Bounds from closed walks for the Hubbard model on the square tube at n = 1

Spin-½ electrons move on an infinite one-dimensional lattice with sites A, B, C and D in each cell. Each cell's bonds, with the far end's cell offset in brackets, are of two types:
  α (legs): A–A(1), B–B(1), C–C(1), D–D(1)
  β (rungs): A–B, A–D, B–C, C–D
Each site has four bonds.

  H = −Σ_bonds t T_ij + Σ_sites U d_i,

with T_ij = Σ_σ (c†_iσ c_jσ + h.c.), n_i = n_i↑ + n_i↓ and d_i = n_i↑ n_i↓. Here t = 1 and U = 6. There is n = 1 electron per site, and e is the ground-state energy per site. What do closed walks prove about e and ⟨d⟩?

Bounds are rounded outwards (lower ones down, upper ones up). Gaps come from the printed bounds, as does the percentage after “at least”, which is rounded down.

The Langer–Mattis bound. The lattice is bipartite, so averaging over particle–hole conjugation makes every ⟨n_iσ⟩ = ½. Then b_iσ = (2n_i,−σ − 1)c_iσ has {b, b†} = 1 and ⟨{c, b†}⟩ = 0, so c and b obey Pauli's principle as two orbitals would. Since d = (c†b + b†c)/4 + n_σ/2, H is quadratic in them apart from U/4 per site, and a level ε of the hopping matrix gives the block [[ε, 0.75], [0.75, 0]] for each spin. Filling the negative levels gives
  e ≥ 1.5 − avg √(ε² + 2.25),
where avg is the mean over that matrix's spectrum. The Fermi sea in a staggered magnetic field ±Δ has ⟨d_i⟩ = ¼ − m_i², m_i being its staggered shift of ⟨n_i↑⟩. With |U|m² ≥ 2Δm − Δ²/|U|,
  e ≤ 1.5 + Δ²/6 − avg √(ε² + Δ²).

At wave number k the levels solve ε⁴ + (8 cos k)ε³ + (8 + 12 cos 2k)ε² + (8 cos k + 8 cos 3k)ε − 2 + 2 cos 4k = 0. Let w count the walks of j steps to each site. Then Σw², averaged over the start, is M_2j = avg ε^2j.
  From A (and likewise B, C and D), by j:
    1: 1 on A(−1), B, D, A(1). Σw² = 4.
    2: 4 on A; 2 on B(−1), D(−1), C, B(1), D(1); 1 on A(−2), A(2). Σw² = 38.
    3: 10 on B, D; 9 on A(−1), A(1); 6 on C(−1), C(1); 3 on B(−2), D(−2), B(2), D(2); 1 on A(−3), A(3). Σw² = 472.
    4: 38 on A; 32 on C; 28 on B(−1), D(−1), B(1), D(1); 16 on A(−2), A(2); 12 on C(−2), C(2); 4 on B(−3), D(−3), B(3), D(3); 1 on A(−4), A(4). Σw² = 6470.
    5: 126 on B, D; 110 on A(−1), A(1); 100 on C(−1), C(1); 60 on B(−2), D(−2), B(2), D(2); 25 on A(−3), A(3); 20 on C(−3), C(3); 5 on B(−4), D(−4), B(4), D(4); 1 on A(−5), A(5). Σw² = 92504.
    6: 472 on A; 452 on C; 396 on 4 sites; 255 on A(−2), A(2); 240 on C(−2), C(2); 110 on 4 sites; 36 on A(−4), A(4); 30 on C(−4), C(4); 6 on 4 sites; 1 on A(−6), A(6). Σw² = 1352540.
So M_2 = 4, M_4 = 38, M_6 = 472, M_8 = 6470, M_10 = 92504 and M_12 = 1352540.

In x = ε², the square root has negative even derivatives and positive odd ones. So Gauss's quadrature overestimates its mean, and Radau's, with an extra node at x = 0, underestimates it.
  One Gauss node, at M_2: e ≥ 1.5 − √(4 + 2.25) ≥ −1.0000.
  One Radau node, at M_4/M_2 = 9.5 with weight M_2²/M_4 = 8/19, and Δ = 2.5: 1.5 + 25/24 − (11/19) × 2.5 − (8/19)√(9.5 + 6.25) gives e ≤ −0.5767.
More nodes are zeros of the orthogonal polynomials P_(j+1) = εP_j − a_j P_(j−1), with a_j = 4, 5.5, 111/22, 1362/407, 259402/75591, ≈5.1403. Numbers marked ≈ are rounded from exact fractions, which the later steps use. An equation with ≈ has rounded coefficients, and the nodes solve the exact one. Each sum is of weight × square root, and its bound is certified from unrounded values.
  Gauss, to M_6: 11x² − 160x + 222 = 0 at 1.55340 and 12.99206; 0.78611 × 1.95023 + 0.21389 × 3.90411 ≈ 2.36815, so e ≥ −0.8682.
  Radau, to M_8, Δ = 2.5: 37x² − 662x + 1923 = 0 at 3.64906 and 14.24283; 0.35413 × 2.50000 + 0.49076 × 3.14628 + 0.15511 × 4.52690 ≈ 3.13156, so e ≤ −0.5898.
  Gauss, to M_10: 2043x³ − 43564x² + 208157x − 141492 = 0 at 0.81270, 5.78833 and 14.72251; 0.59493 × 1.75006 + 0.27391 × 2.83519 + 0.13116 × 4.11977 ≈ 2.35810, so e ≥ −0.8581.
  Radau, to M_12, Δ = 2.5: x³ − 26.464x² + 193.86x − 336.42 ≈ 0 at 2.51932, 8.84158 and 15.10297; 0.28123 × 2.50000 + 0.48018 × 2.96130 + 0.12986 × 3.88479 + 0.10873 × 4.62093 ≈ 3.13194, so e ≤ −0.5902.
Walks of 16 steps give −0.8567 ≤ e ≤ −0.5902, and of 24 or 32 steps give −0.8565 ≤ e ≤ −0.5902, in <0.1 s. By Radau's rule the lower formula is at most −0.8564.

Anderson's bound instead spreads one cell of H − μN over equivalent terms of an operator h on the sites A0 A1 B1 C1 D1 A2, numbered from 1, and takes its lowest level over all particle numbers. Sites are named by position, so B1 is site B of cell 1. The best weights, at μ = 3, round to
  h = −4(T_12 + T_26)/2 − 3.78(T_23 + T_25)/2 − 0.22(T_34 + T_45)/2 + 1.46(d_1 + d_6)/2 + 21.17 d_2 + 1.34(d_3 + d_5)/2 + 0.03 d_4 − 0.73(n_1 + n_6)/2 − 10.59 n_2 − 0.67(n_3 + n_5)/2 − 0.01 n_4.
With 0, 1, 2, … electrons the lowest levels are about 0.00, −11.90, −15.05, −15.36, −15.66, −15.90, −15.961, −15.89, −15.65, −15.35, −15.04, −11.89, 0.00. The proved minimum gives e ≥ [−15.9613 + 3 × 4]/4 ≥ −0.9904. A separate certificate, not shown, has less rounded coefficients, and its own minimum over all particle numbers gives −0.9903.
Below, U varies, and the best bounds' gap is relative to |upper bound|.
U | Langer–Mattis | cluster | upper bound | gap
1.5 | −1.3471 | −1.6599 | −1.2629 | 6.7%
3 | −1.1381 | −1.3860 | −0.9511 | 20%
6 | −0.8565 | −0.9903 | −0.5902 | 45%
12 | −0.5558 | −0.5465 | −0.3216 | 70%
24 | −0.3145 | −0.2524 | −0.1650 | 53%
The cluster is better at U = 12 and 24. At large U the two formulas tend to −8/|U| and −4/|U|.

At U = 6, a matrix-product state of bond dimension 100 improves the upper bound to −0.6483, so at least 21% of the gap between the two 32-step bounds lies on the upper side. Thus −0.8565 ≤ e ≤ −0.6483. The lower bound comes from walks of 32 steps, by a separate certificate that is not shown. Since e is concave in U with slope ⟨d⟩, the chord to U = 24 gives ⟨d⟩ ≥ (−0.2524 + 0.6483)/18 ≥ 0.021, and that to U = 1.5 gives ⟨d⟩ ≤ (−0.6483 + 1.3471)/4.5 ≤ 0.156. Uncertified, the lower formula's slope is 0.073, and the best trial state has 0.079.